Critical couplings of the well e^(−r) + 12r²e^(−3r), from Birman–Schwinger traces

In the continuum in three dimensions, H = −∇² − g v(r) (ħ = 1, mass ½), with v(r) = e^(−r) + 12r²e^(−3r). Bound states with ℓ = 0 appear at couplings g₁ < g₂ < …. Bound the first two from the sums Tₙ = Σⱼ gⱼ⁻ⁿ, then repeat for v multiplied by e^(−r) and for v multiplied by r.

Bounds are rounded outwards (lower ones down, upper ones up). Percentages come from the printed numbers.

At zero energy the reduced radial function obeys f″ = −g v f. Starting from f(∞) = 1, it is regular when the Jost function D(g) = f(0) vanishes. In f = Σ(−g)ⁿfₙ, with f₀ = 1, each fₙ₊₁ is v fₙ integrated twice from infinity. With D = Σ(−g)ⁿdₙ:

v f₀ = e^(−r) + 12r²e^(−3r)
f₁ = e^(−r) + (8/9 + 16r/9 + 4r²/3)e^(−3r)
d₁ = 1 + 8/9 = 17/9 ≈ 1.888889
v f₁ = e^(−2r) + (8/9 + 16r/9 + 40r²/3)e^(−4r) + (32r²/3 + 64r³/3 + 16r⁴)e^(−6r)
f₂ = e^(−2r)/4 + (61/144 + 17r/18 + 5r²/6)e^(−4r) + (38/243 + 56r/81 + 4r²/3 + 32r³/27 + 4r⁴/9)e^(−6r)
d₂ = 1/4 + 61/144 + 38/243 = 3227/3888 ≈ 0.8299897
d₃ ≈ 0.1598865, d₄ ≈ 0.01724542, d₅ ≈ 0.001188038

Decimals are shown rounded, and later steps use unrounded values. D is the determinant Π(1 − g/gⱼ) of a positive kernel, so T₁ = d₁, T₂ = d₁T₁ − 2d₂, and so on by Newton's identities:

T₂ = 289/81 − 3227/1944 = 3709/1944 ≈ 1.9079218
T₃ = 63053/17496 − 54859/34992 + 2699099383390019/5627115198810000 ≈ 2.5157535
T₄ ≈ 4.7519788 − 1.5835555 + 0.30200785 − 0.068981677 ≈ 3.4014495
T₅ ≈ 4.6153271

Positivity means Tₙ^(−1/n) < g₁ < Tₙ₋₁/Tₙ. By Bonferroni's inequalities, the first zero of D cut off at order n is a lower bound for odd n and an upper one for even n. A validated node count gives 0.73649688 < g₁ < 0.73649689, and brackets give each printed bound's relative error, from the middle of that interval.

n | Tₙ^(−1/n) | Tₙ₋₁/Tₙ | zero at order n
1 | 0.529 (28%) | none | 0.529 (28%)
2 | 0.723 (1.8%) | 0.991 (35%) | 0.838 (14%)
3 | 0.7352 (0.18%) | 0.759 (3.1%) | 0.7313 (0.71%)
4 | 0.73634 (0.021%) | 0.7397 (0.43%) | 0.73678 (0.038%)
5 | 0.736477 (0.0027%) | 0.73699 (0.067%) | 0.7364870 (0.0013%)

Four traces also define a 2×2 Ritz problem, (T₁ − gT₂)(T₃ − gT₄) = (T₂ − gT₃)², or g² − 10.11363g + 6.919249 = 0. Its roots G₁ ≈ 0.738004 and G₂ ≈ 9.3756 give g₁ ≤ 0.7381, 2.0 times closer than T₃/T₄, and g₂ ≤ 9.38. Taking G₂⁻⁴ ≈ 0.000129 out of T₄ raises that trace's bound from 0.7363494 to g₁ ≥ 0.7363564, which removes 4.7% of its error. Taking G₁⁻² ≈ 1.8360 out of T₂ gives g₂ ≥ 3.72, which is 16% below the node count's g₂ ≈ 4.4102.

For v multiplied by e^(−r):
v f₀ = e^(−2r) + 12r²e^(−4r)
f₁ = e^(−2r)/4 + (9/32 + 3r/4 + 3r²/4)e^(−4r)
d₁ = 1/4 + 9/32 = 17/32 = 0.53125
v f₁ = e^(−4r)/4 + (9/32 + 3r/4 + 15r²/4)e^(−6r) + (27r²/8 + 9r³ + 9r⁴)e^(−8r)
f₂ = e^(−4r)/64 + (37/1152 + 13r/144 + 5r²/48)e^(−6r) + (513/32768 + 189r/2048 + 243r²/1024 + 9r³/32 + 9r⁴/64)e^(−8r)
d₂ = 1/64 + 37/1152 + 513/32768 = 18697/294912 ≈ 0.06339857
d₃ ≈ 0.003288108, d₄ ≈ 0.00009519194
T₂ = 289/1024 − 18697/147456 = 22919/147456 ≈ 0.1554294
T₃ = 389623/4718592 − 317849/9437184 + 290910751/29491200000 ≈ 0.05875571
T₄ ≈ 0.03121397 − 0.009854003 + 0.001746807 − 0.0003807677 ≈ 0.02272601
Then g² − 36.73432g + 88.13346 = 0, so 2.57556 ≤ g₁ ≤ 2.5805 and, from T₂, 13.7 ≤ g₂ ≤ 34.2.

For v multiplied by r:
v f₀ = r e^(−r) + 12r³e^(−3r)
f₁ = (2 + r)e^(−r) + (32/27 + 8r/3 + 8r²/3 + 4r³/3)e^(−3r)
d₁ = 2 + 32/27 = 86/27 ≈ 3.185185
v f₁ = (2r + r²)e^(−2r) + (32r/27 + 8r²/3 + 80r³/3 + 40r⁴/3)e^(−4r) + (128r³/9 + 32r⁴ + 32r⁵ + 16r⁶)e^(−6r)
f₂ = (7/8 + r + r²/4)e^(−2r) + (1927/1728 + 727r/216 + 109r²/24 + 10r³/3 + 5r⁴/6)e^(−4r) + (187/729 + 304r/243 + 26r²/9 + 328r³/81 + 94r⁴/27 + 16r⁵/9 + 4r⁶/9)e^(−6r)
d₂ = 7/8 + 1927/1728 + 187/729 = 104821/46656 ≈ 2.246678
d₃ ≈ 0.6759106, d₄ ≈ 0.1120041
T₂ = 7396/729 − 104821/23328 = 131851/23328 ≈ 5.652049
T₃ ≈ 18.00282 − 7.156085 + 2.027732 ≈ 12.87447
T₄ ≈ 41.00757 − 12.69833 + 2.152901 − 0.4480164 ≈ 30.01412
Then g² − 5.870805g + 2.329952 = 0, so 0.427240 ≤ g₁ ≤ 0.42809 and, from T₂, 2.26 ≤ g₂ ≤ 5.45.

In these two cases node counts give g₁ ≈ 2.57597 and 0.427312, and g₂ ≈ 16.215 and 2.6401, so g₂/g₁ goes from 5.99 to 6.29 and 6.18. Bargmann's 1/T₁ now falls short of g₁ by 27% and 27%, and T₂^(−1/2) by 1.5% and 1.6%.